Energy bounds for the spin-1 transverse-field Ising chain with bonds from the substitution A → AAB, B → BBA

An infinite chain has spins Sₙ of length 1 (ħ = 1). A bond of type A adds −SˣₙSˣₙ₊₁ to H, and one of type B adds −0.5 SˣₙSˣₙ₊₁. Each site adds −1.5 Sᶻₙ. The letters are those of the infinite word that A → AAB, B → BBA generates. Bound the ground-state energy per site, e.

Bounds are rounded outwards (lower ones down, upper ones up). Gaps come from the printed bounds.

The word begins AABAABBBAAABAABBBABBABBA. The letter counts transform by [[2, 1], [1, 2]], with leading eigenvalue 3, so A and B have frequencies 1/2 and 1/2. Counting longer words in the substituted ones gives theirs likewise. Share each term equally among the windows of three spins that hold it. H is the sum of the windows' operators, so e is at least the mean of their lowest levels.

bonds | frequency | operator | lowest level
AA | 1/4 | −0.5 Sˣ₁Sˣ₂ − 0.5 Sˣ₂Sˣ₃ − 0.5 Sᶻ₁ − 0.5 Sᶻ₂ − 0.5 Sᶻ₃ | −1.66186
AB | 1/4 | −0.5 Sˣ₁Sˣ₂ − 0.25 Sˣ₂Sˣ₃ − 0.5 Sᶻ₁ − 0.5 Sᶻ₂ − 0.5 Sᶻ₃ | −1.59033
BA | 1/4 | −0.25 Sˣ₁Sˣ₂ − 0.5 Sˣ₂Sˣ₃ − 0.5 Sᶻ₁ − 0.5 Sᶻ₂ − 0.5 Sᶻ₃ | −1.59033
BB | 1/4 | −0.25 Sˣ₁Sˣ₂ − 0.25 Sˣ₂Sˣ₃ − 0.5 Sᶻ₁ − 0.5 Sᶻ₂ − 0.5 Sᶻ₃ | −1.53351

So e ≥ −1.5941.

From above, cut the chain into blocks in symmetrized ground states, so that cut bonds average to zero. For example, open blocks have ground energies −3.087 for A, −3.021 for B, −6.294 for AAA, −6.214 for AAB, −6.203 for ABA, −6.134 for ABB, −6.136 for BAB and −6.065 for BBB. Optimized cuts give e ≤ −1.531 for blocks of up to 2 spins, −1.552 for 4, −1.555 for 6, −1.5570 for 8 and −1.5578 for 10. With up to six, the main blocks are BAAA (18% of the spins), AABAA (17%) and BAAAB (17%). After 6 substitutions A and B become blocks of 729 and 729 spins that tile the chain with the frequencies of A and B. On them, matrix-product states of bond dimension 16 have energies of at most −1137.69 and −1137.69, so the mean energy over the mean length gives e ≤ −1.5606.

In the optimized lower bounds below, each window may pass to the next any operator on their common spins, which can beat the shares printed above. A gap is the distance to −1.5606, as a fraction of |e| ≈ 1.5606.

spins | words | equal shares | gap | optimized | gap | time
3 | 4 | −1.5941 | 2.1% | −1.576 | 0.99% | 0.2 s
4 | 8 | −1.585 | 1.6% | −1.5656 | 0.32% | 1 s

Hence −1.5656 ≤ e ≤ −1.5606. The lower bound comes from the optimized windows of four spins in this table, by a separate certificate that is not printed.